Ground-state bootstrap of coupled anharmonic modes

On the whole of ℝ², with ħ = 1, H = ½(p_x² + p_y²) + V and
  V = −0.5x² + 0.5x⁴ − 0.5y² + y⁴ + 0.1xy³.
Bound the ground energy E₀ on both sides.

Bounds, including derived ones, are rounded outwards (lower ones down, upper ones up). Widths, growth factors and percentages come from the printed numbers, and keep two significant digits.

The ground state is invariant under (x, y) → (−x, −y). The partial derivatives of V are
  V_x = 2x³ + 0.1y³ − x
  V_y = 0.3xy² + 4y³ − y
Stationarity, ⟨[H, O]⟩ = 0, gives
  O = xp_x: ⟨p_x²⟩ = 2⟨x⁴⟩ + 0.1⟨xy³⟩ − ⟨x²⟩
  O = yp_y: ⟨p_y²⟩ = 0.3⟨xy³⟩ + 4⟨y⁴⟩ − ⟨y²⟩
  O = xp_y − yp_x: −2⟨x³y⟩ + 0.3⟨x²y²⟩ + 4⟨xy³⟩ − 0.1⟨y⁴⟩ = 0
So E₀ = ⟨ε⟩, with ε = 1.5x⁴ + 0.3xy³ + 3y⁴ − x² − y².

Every state has ⟨O†O⟩ ≥ 0, and the ground state also has ⟨O†[H, O]⟩ ≥ 0, as O cannot lower its energy. For O = ∂_x + W, with a polynomial W, these are ⟨P⟩ ≥ 0 and ⟨N⟩ ≥ 0, where
  P = xV_x + W² − W_x, N = ½V_xx − 2WV_x + 0.5|∇W|², and likewise in the other variables.

From below:
  O = ∂_x + 0.7x: P₁ = 2x⁴ + 0.1xy³ − 0.51x² − 0.7
  O = ∂_y + y: P₂ = 0.3xy³ + 4y⁴ − 1
  ε − 0.5P₁ − 0.5P₂ = 0.5x⁴ + 0.1xy³ + y⁴ − 0.745x² − y² + 0.85
This equals 0.27 + vᵀGv, where the positive pivots of G's Gaussian elimination show that it is a sum of squares:
  v = (y², xy, x², 1), G = [1, 0.05, −0.02, −0.5; 0.05, 0.04, 0, 0; −0.02, 0, 0.5, −0.3725; −0.5, 0, −0.3725, 0.58], pivots ≈ 1.0, 0.038, 0.50, 0.019
Hence E₀ ≥ 0.27.

From above:
  O = ∂_x + 2.3x: N₃ = −9.2x⁴ − 0.46xy³ + 7.6x² + 2.145
  O = ∂_y + 2.8y: N₄ = −1.68xy³ − 22.4y⁴ + 0.3xy + 11.6y² + 3.42
  −ε − 0.19N₃ − 0.16N₄ = 0.248x⁴ + 0.0562xy³ + 0.584y⁴ − 0.444x² − 0.048xy − 0.856y² − 0.95475
This equals −1.5 + vᵀGv:
  v = (y², xy, x², 1), G = [0.584, 0.0281, −0.01, −0.428; 0.0281, 0.02, 0, −0.024; −0.01, 0, 0.248, −0.222; −0.428, −0.024, −0.222, 0.54525], pivots ≈ 0.58, 0.019, 0.25, 0.019
Hence E₀ ≤ 1.5.

Give weight 1 to x and y and weight 2 to each momentum. Both conditions, for all O up to a total weight, and stationarity, for products of two such O, form a semidefinite program in the moments. Its least and greatest ⟨H⟩ bound E₀, and its duals are checked exactly. The width between the bounds is relative to the zero-point energy, E₀ − min V ≈ 1.04.

constraints | free moments | lower | upper | width | seconds
⟨V⟩ with position moments only | 8 | −0.1972 | none | — | 0.02
weight 2, without ⟨O†[H, O]⟩ ≥ 0 | 7 | 0.321 | none | — | 0.02
weight 2 (8 operators) | 7 | 0.321 | 1.462 | 1.1 | 0.04
weight 3 (16 operators) | 15 | 0.8347 | 0.934 | 0.095 | 0.07
weight 4 (30 operators) | 24 | 0.843092 | 0.8458 | 0.0026 | 0.2
weight 5 (50 operators) | 39 | 0.84314050 | 0.8431478 | 7.0×10⁻⁶ | 0.6
weight 6 (80 operators) | 55 | 0.84314066 | 0.84314074 | 7.7×10⁻⁸ | 2

Trial states give E₀ ≤ 0.84361 (Hartree product) and E₀ ≤ 0.84314067 (44 oscillator states a variable). The bootstrap's upper bound passes the first at weight 5.

With constraints left out at weight 4, each bound's distance from the opposite end of the best interval, [0.84314066, 0.84314067], grows by the factor in brackets:

restriction | lower | upper
momenta appear in no product | 0.827 (×330) | 1.460 (×230)
no O above weight 2 mixes variables | 0.84272 (×8.6) | 0.858 (×5.6)
⟨O†[H, O]⟩ ≥ 0 only to weight 3, stationarity kept | 0.8347 (×170) | 0.934 (×34)
no O of weight 4 acts on x | 0.8385 (×95) | 0.894 (×19)
no O of weight 4 acts on y | 0.8392 (×81) | 0.895 (×20)

The same constraints bound other means. The further columns are uncertified.

mean of | certified at weight 4 | a loose optimum at weight 2, without ⟨O†[H, O]⟩ ≥ 0 | Hartree product state
x² | [0.4467, 0.4515] | 0.73 | 0.45
y² | [0.3259, 0.3281] | 0.50 | 0.33
xy | [−0.0104, −0.0086] | −0.022 | 0 within 10⁻⁴
x⁴ | [0.5182, 0.5209] | 0.54 | 0.52
p_x² | [0.5885, 0.5902] | 0.34 | 0.59

O = x − 0.07y − 0.08x³ has zero mean, ⟨O[H, O]⟩ ≤ 0.4102 and ⟨O²⟩ ≥ 0.3722, so E₁ − E₀ ≤ 1.103 (diagonalization gives 1.086). A Gaussian with variances 0.41 and 0.31 gives E₀ ≤ 0.8886, above the best upper bound by 4.4% of the zero-point energy. The harmonic approximation min V + ½Σω, with min V ≈ −0.197 and ω ≈ 1.41, 1.47, gives 1.243, which is provably too high.